Bottom of the lowest band, from local energies, in a tetragonal lattice with space group P4mm

A particle in the infinite continuum has H = −∇² + V, where

V = −0.2 C₁ − 0.2 C₂ − 0.2 C₃
C₁ = cos z
C₂ = sin z
C₃ = cos x cos z + cos y cos z

The coordinates are the phases bᵢ·r of the cell's reciprocal basis, so ∇² = ∂x² + ∂y² + 0.75∂z², with energies in units of ħ²b₁²/2m. Reciprocal vectors G = (h, j, l) have integer entries, and |G|² = h² + j² + 0.75l². Bound the least energy E₀, which is measured from V's mean.

Bounds are rounded outwards (lower ones down, upper ones up). Percentages come from the printed numbers.

Term by term V ≥ −(0.2×1 + 0.2×1 + 0.2×2) = −0.8, and subdividing the cell proves V ≥ v = −0.633. To improve on E₀ ≥ −0.633, write H = (∇ + ∇S)†·(∇ + ∇S) + ε, with S real and periodic. Here ε = V + ∇²S − |∇S|² is the local energy of exp(−S). The first term is nonnegative and annihilates exp(−S), so min ε ≤ E₀ ≤ max ε (Barta).

Build S from C₁, C₂ and C₃. Each symmetrized wave C below has −∇²C = tC, so its coefficient in ∇Cᵢ·∇Cⱼ is that in CᵢCⱼ times (tᵢ + tⱼ − t)/2.

wave | t | size at most
C₁ | 0.75 | 1
C₂ | 0.75 | 1
C₃ | 1.75 | 2
C₄ = cos x + cos y | 1 | 2
C₅ = cos x cos y | 2 | 1
C₆ = cos 2z | 3 | 1
C₇ = sin 2z | 3 | 1
C₈ = cos 2x + cos 2y | 4 | 2
C₉ = cos x cos 2z + cos y cos 2z | 4 | 2
C₁₀ = cos x sin 2z + cos y sin 2z | 4 | 2
C₁₁ = cos x cos y cos 2z | 5 | 1
C₁₂ = cos 2x cos 2z + cos 2y cos 2z | 7 | 2

C₁² = 1/2 + (1/2) C₆, so |∇C₁|² = 3/8 − (3/8) C₆
C₁C₂ = (1/2) C₇, so ∇C₁·∇C₂ = −(3/8) C₇
C₁C₃ = (1/2) C₄ + (1/2) C₉, so ∇C₁·∇C₃ = (3/8) C₄ − (3/8) C₉
C₂² = 1/2 − (1/2) C₆, so |∇C₂|² = 3/8 + (3/8) C₆
C₂C₃ = (1/2) C₁₀, so ∇C₂·∇C₃ = −(3/8) C₁₀
C₃² = 1/2 + C₅ + (1/2) C₆ + (1/4) C₈ + C₁₁ + (1/4) C₁₂, so |∇C₃|² = 7/8 + (3/4) C₅ + (1/8) C₆ − (1/16) C₈ − (3/4) C₁₁ − (7/16) C₁₂

For S = s₁C₁ + s₂C₂ + s₃C₃, ε has mean −0.375 s₁² − 0.375 s₂² − 0.875 s₃², and its terms include C₁ times −0.2 − 0.75 s₁, C₂ times −0.2 − 0.75 s₂ and C₃ times −0.2 − 1.75 s₃.

The coefficients −4/15, −4/15 and −4/35 would make ∇²S cancel V. Tuned for a term-by-term estimate, S = −0.26 C₁ − 0.26 C₂ − 0.11 C₃ gives
ε = −0.0612875 − 0.005 C₁ − 0.005 C₂ − 0.0075 C₃ − 0.02145 C₄ − 0.009075 C₅ − 0.0015125 C₆ + 0.0507 C₇ + 0.00075625 C₈ + 0.02145 C₉ + 0.02145 C₁₀ + 0.009075 C₁₁ + 0.00529375 C₁₂.
The waves add up to at most 0.23617 in size, so E₀ ≥ −0.2975.

Tuned for the true minimum, S = −0.14 C₁ − 0.19 C₂ − 0.11 C₃ gives
ε = −0.031475 − 0.095 C₁ − 0.0575 C₂ − 0.0075 C₃ − 0.01155 C₄ − 0.009075 C₅ − 0.0077 C₆ + 0.01995 C₇ + 0.00075625 C₈ + 0.01155 C₉ + 0.015675 C₁₀ + 0.009075 C₁₁ + 0.00529375 C₁₂.
At (0, 0, π/2), ε ≈ −0.1547, and subdivision proves −0.1557 ≤ ε ≤ 0.125 everywhere.

Since min ε is concave in S, it can be maximized numerically, and then proved by subdivision. The listed waves join S in order of their terms' sizes in the last ε above. The shortfall is measured from the upper end of −0.062412 ≤ E₀ ≤ −0.062411, which Ritz's method and a Schur complement give in 802 fully symmetric functions (the ground state is positive, so it has that symmetry).

waves in S | rounded coefficients of C₁, C₂, C₃ | E₀ ≥ | relative shortfall | time
C₁, C₂ and C₃ | −0.14, −0.19, −0.11 | −0.1532 | 145% | 54 ms
+ C₄, C₁₀ | −0.20, −0.20, −0.100 | −0.1124 | 80% | 68 ms
+ C₇, C₉, C₁₂ | −0.24, −0.24, −0.11 | −0.0798 | 28% | 0.3 s
+ C₅, C₆, C₈, C₁₁ | −0.25, −0.25, −0.11 | −0.0734 | 18% | 0.6 s
+ 12 more from the previous row's ε | −0.26, −0.25, −0.11 | −0.0652 | 4.5% | 3.4 s
+ 24 more from the previous row's ε | −0.26, −0.25, −0.11 | −0.06339 | 1.6% | 1.4 s

Add one wave to C₁, C₂ and C₃ and optimize again, for six of the nine others. C₄ with a rounded coefficient of −0.030 gives E₀ ≥ −0.1124 (removing 45% of the shortfall), C₅ with −0.023 gives −0.1287 (27%), C₇ with 0.013 gives −0.1410 (13%), C₉ with 0.0036 gives −0.1460 (7.9%), C₁₀ with 0.0056 gives −0.1402 (14%) and C₁₂ with 0.0021 gives −0.1479 (5.8%).

Second-order perturbation theory gives −0.2²×(1/2)/0.75 − 0.2²×(1/2)/0.75 − 0.2²×(1/2)/1.75 ≈ −0.06476, which is provably too low, by about 3.8% of |E₀|.